Two electrons in a triple well, in one dimension

Two electrons (ħ = m = 1) move in the continuum on the whole line, in the potential v(x) = −3 exp(−(x + 2)²/0.5625) − 3 exp(−x²/0.5625) − 3.5 exp(−(x − 2)²/0.5625). They have the softened Coulomb repulsion w(r) = 1/√(r² + 0.25). E is the lowest singlet, and E′ the lowest triplet.

Bounds, including those on v and orbital energies, are rounded outwards (lower ones down, upper ones up). Tabulated gaps come from the printed numbers.

Cutting the line at ±6 with Neumann conditions can only lower E, and v ≥ −0.001 outside. With one or two electrons out there, their repulsion dropped and the rest bounded as below, the energy is at least −2.192 − 0.001 = −2.193 or −2 × 0.001 = −0.002. So a lower bound for |x| < 6 holds on the whole line, up to −2.193.

Inside the cuts, orbitals 1 to 4 have energies of at least −2.192, −1.889, −1.514, −0.216. Dropping w gives E ≥ −2 × 2.192 = −4.384.

A preliminary trial state gives E ≤ −3.74. Bazley's inequality w ≥ P[P(w + c)⁻¹P]⁻¹P − c holds for any projection P and shift c > 0. If P keeps the orbital products with energy under the cutoff −3.74 + c, all others stay at or above −3.74, and a finite matrix gives the bound. For the orbitals (1,1) alone, ⟨w⟩ ≈ 1.128 would become 1/0.3984 − 1.5 ≈ 1.010 at c = 1.5. The cutoff −2.24 keeps seven singlets and gives −3.749. The best trial state's main configurations in the first eight orbitals have these uncertified weights.
orbitals | energy | in that matrix's lowest state | in the best trial state
(1,2) | −2.192 − 1.889 = −4.081 | 0.5261 | 0.5279
(1,1) | −2 × 2.192 = −4.384 | 0.3028 | 0.2991
(2,2) | −2 × 1.889 = −3.778 | 0.0902 | 0.0909
(1,3) | −2.192 − 1.514 = −3.706 | 0.0775 | 0.0782
(2,3) | −1.889 − 1.514 = −3.403 | 0.0027 | 0.0027
(1,4) | −2.192 − 0.216 = −2.408 | 0.0004 | 0.0004
(3,3) | −2 × 1.514 = −3.028 | 0.0003 | 0.0003
all others | – | under 0.0005 | 0.0005

Rayleigh–Ritz with walls at ±6 gives upper bounds, and gaps are relative to w's effect, 0.636.
c | cutoff | Neumann states | lower | upper | gap | time
1.5 | −2.24 | 7 | −3.7483 | −3.7464 | 0.30% | 40 ms
3 | −0.74 | 21 | −3.74782 | −3.74731 | 0.080% | 40 ms
10 | 6.26 | 109 | −3.747683 | −3.747654 | 0.0046% | 60 ms
30 | 26.26 | 351 | −3.7476767 | −3.7476690 | 0.0012% | 0.18 s
So −3.7476767 ≤ E ≤ −3.7476690. Even without w, the enclosures of the orbital energies would leave a gap of 2.8×10⁻⁶. Removing one electron leaves one electron in [−2.19150, −2.19149], costing 1.5561690 to 1.5561867.

The same method encloses the other state.
state | bound without w (inside the cuts) | main orbitals and weight | lower | upper | minus E
lowest triplet | −4.081 | (1,2), 93% | −3.728521 | −3.728503 | [0.0191480, 0.0191737]

Other repulsions give:
w | E | E′ − E
0.1/√(r² + 0.25) | [−4.27508, −4.27507] | [0.23423, 0.23425]
0.25/√(r² + 0.25) | [−4.13503, −4.13502] | [0.15052, 0.15054]
0.5/√(r² + 0.25) | [−3.96423, −3.96422] | [0.06930, 0.06933]
1.5/√(r² + 0.25) | [−3.58107, −3.58105] | [0.00698, 0.00702]